Stretching zero-point energy of dibromodisulfane

Consider the 3 bonds of dibromodisulfane (SMILES BrSSBr), with the dihedral Br–S–S–Br near 85°, leaving out all other motion: 1 and 2 are S–Br (2.272 Å, a = 1.52 Å⁻¹); 3 is S–S (1.952 Å, a = 1.88 Å⁻¹). With Δrᵢ a bond's extension and aᵢ its Morse parameter, let xᵢ = aᵢΔrᵢ ∈ ℝ, pᵢ = −i∂/∂xᵢ and yᵢ = 1 − exp(−xᵢ). Wilson's kinetic matrix and B3LYP/def2-TZVPP force constants, rounded and without couplings under 0.4%, give symmetric matrices g and f. In cm⁻¹, H = p·gp + y·fy, with

p·gp = 1.71(p₁² + p₂²) + 3.73p₃² − (p₁p₃ + p₂p₃),
y·fy = 16700(y₁² + y₂²) + 21900y₃² + 1600y₁y₂ + 7400(y₁y₃ + y₂y₃).

Bound its lowest eigenvalue E. All claims are about this model, not about experiment.

Bounds, including any figure marked "at least", are rounded outwards (lower ones down, upper ones up); within lower bounds, ε and d·η/2 are rounded up, and the bonds' energies down, while the full N is shrunk slightly. The percentages below come from the printed numbers.

Uncoupled, each bond would be a Morse oscillator with energy √(gᵢᵢfᵢᵢ) − gᵢᵢ/4, in all 2·168.561 + 284.877 = 621.999. Since |2gᵢⱼpᵢpⱼ| ≤ ε(gᵢᵢpᵢ² + gⱼⱼpⱼ²) for ε = |gᵢⱼ|/√(gᵢᵢgⱼⱼ), and likewise for f, paying for the cross terms leaves the shares (0.802, 0.802, 0.604) of the gᵢᵢ and (0.758, 0.758, 0.612) of the fᵢᵢ. So E ≥ 2·131.41 + 173.2 = 436.02, and with one quantum in bond 1 the next level is at least 696.79.

Completing a square with any vector field F(x) gives p·gp ≥ div F − F·g⁻¹F. Take F = N(y − η) for a matrix N with diagonal d, so that div F = Σdᵢ(1 − yᵢ), and put η = f⁻¹d/2. What remains is a quadratic form, and

E ≥ tr N − d·η/2 whenever f − Nᵀg⁻¹N ⪰ 0.

For N = diag(164.8, 164.8, 273.4) that matrix has the pivots 142, 32.9, 24.3, and E ≥ 603 − 1.29. The choice N = √(gf) makes the matrix vanish. Its trace is half the sum of the harmonic frequencies 329.5, 329.8, 555.2, which before their rounding is at least 607.255. It has d = (163.78, 163.78, 279.69) and η = (0.00359, 0.00359, 0.00517), whose unrounded values give d·η/2 ≤ 1.311. A rounded version that passes the test exactly is N = [163.78, −1.11, −10.45; −1.11, 163.78, −10.45; 11.42, 11.42, 279.68], which gives 605.929.

From above, take the product of exp(−bᵢ(1 − mᵢ)xᵢ + bᵢyᵢ), with b = (98.82, 98.82, 76.62) and means ⟨y⟩ = m = (0.00371, 0.00371, 0.00527). Its energy is 310.50 (kinetic) + 310.53 (variances) + 1.38 (m·fm). Ritz's method multiplies it by polynomials in y. Each distance below is to the best opposite bound, 605.9796 or 605.9819, relative to the anharmonic correction 1.311.

method | bound | distance | time
N diagonal | ≥ 601.71 | 326% | 20 ms
N on bonds that meet (7 entries) | ≥ 605.59 | 30% | 20 ms
N full (9 entries) | ≥ 605.944 | 2.9% | 4 ms
degree 0 (1 function) | ≤ 622.5 | 1260% | 20 ms
degree 2 (10 functions) | ≤ 606.63 | 50% | 20 ms
degree 4 (35 functions) | ≤ 606.010 | 2.3% | 20 ms
degree 6 (84 functions) | ≤ 605.9831 | 0.27% | 30 ms
degree 8 (165 functions) | ≤ 605.9819 | 0.18% | 30 ms

Temple's inequality, with the variance 0.2015 at degree 8 and the next level's bound 696.79, gives E ≥ 605.9796. That beats the full N. So 605.9796 ≤ E ≤ 605.9819 for dibromodisulfane, and the uncoupled value is too high by at least 16.

Forcing some entries of N to zero, and maximizing its trace again, shows what the 2 kinds of pair with the largest |NᵢⱼNⱼᵢ| are worth; the loss is the fall in the lower bound. Couplings are relative to the geometric mean of the diagonal, and the correlation of the y's is the Ritz state's.

pairs | bonds | in g | in f | correlation | loss
(1,3) (2,3) | S–Br, S–S | −0.198 | 0.193 | −0.186 | 4.0
(1,2) | S–Br, S–Br | 0 | 0.048 | −0.007 | 0.34

Gaps and ratios use the printed bounds unless stated. Intermediate decimals and uncertified values are each rounded from full precision. The final lower bound is from Temple's inequality. The rounded N that is printed proves less.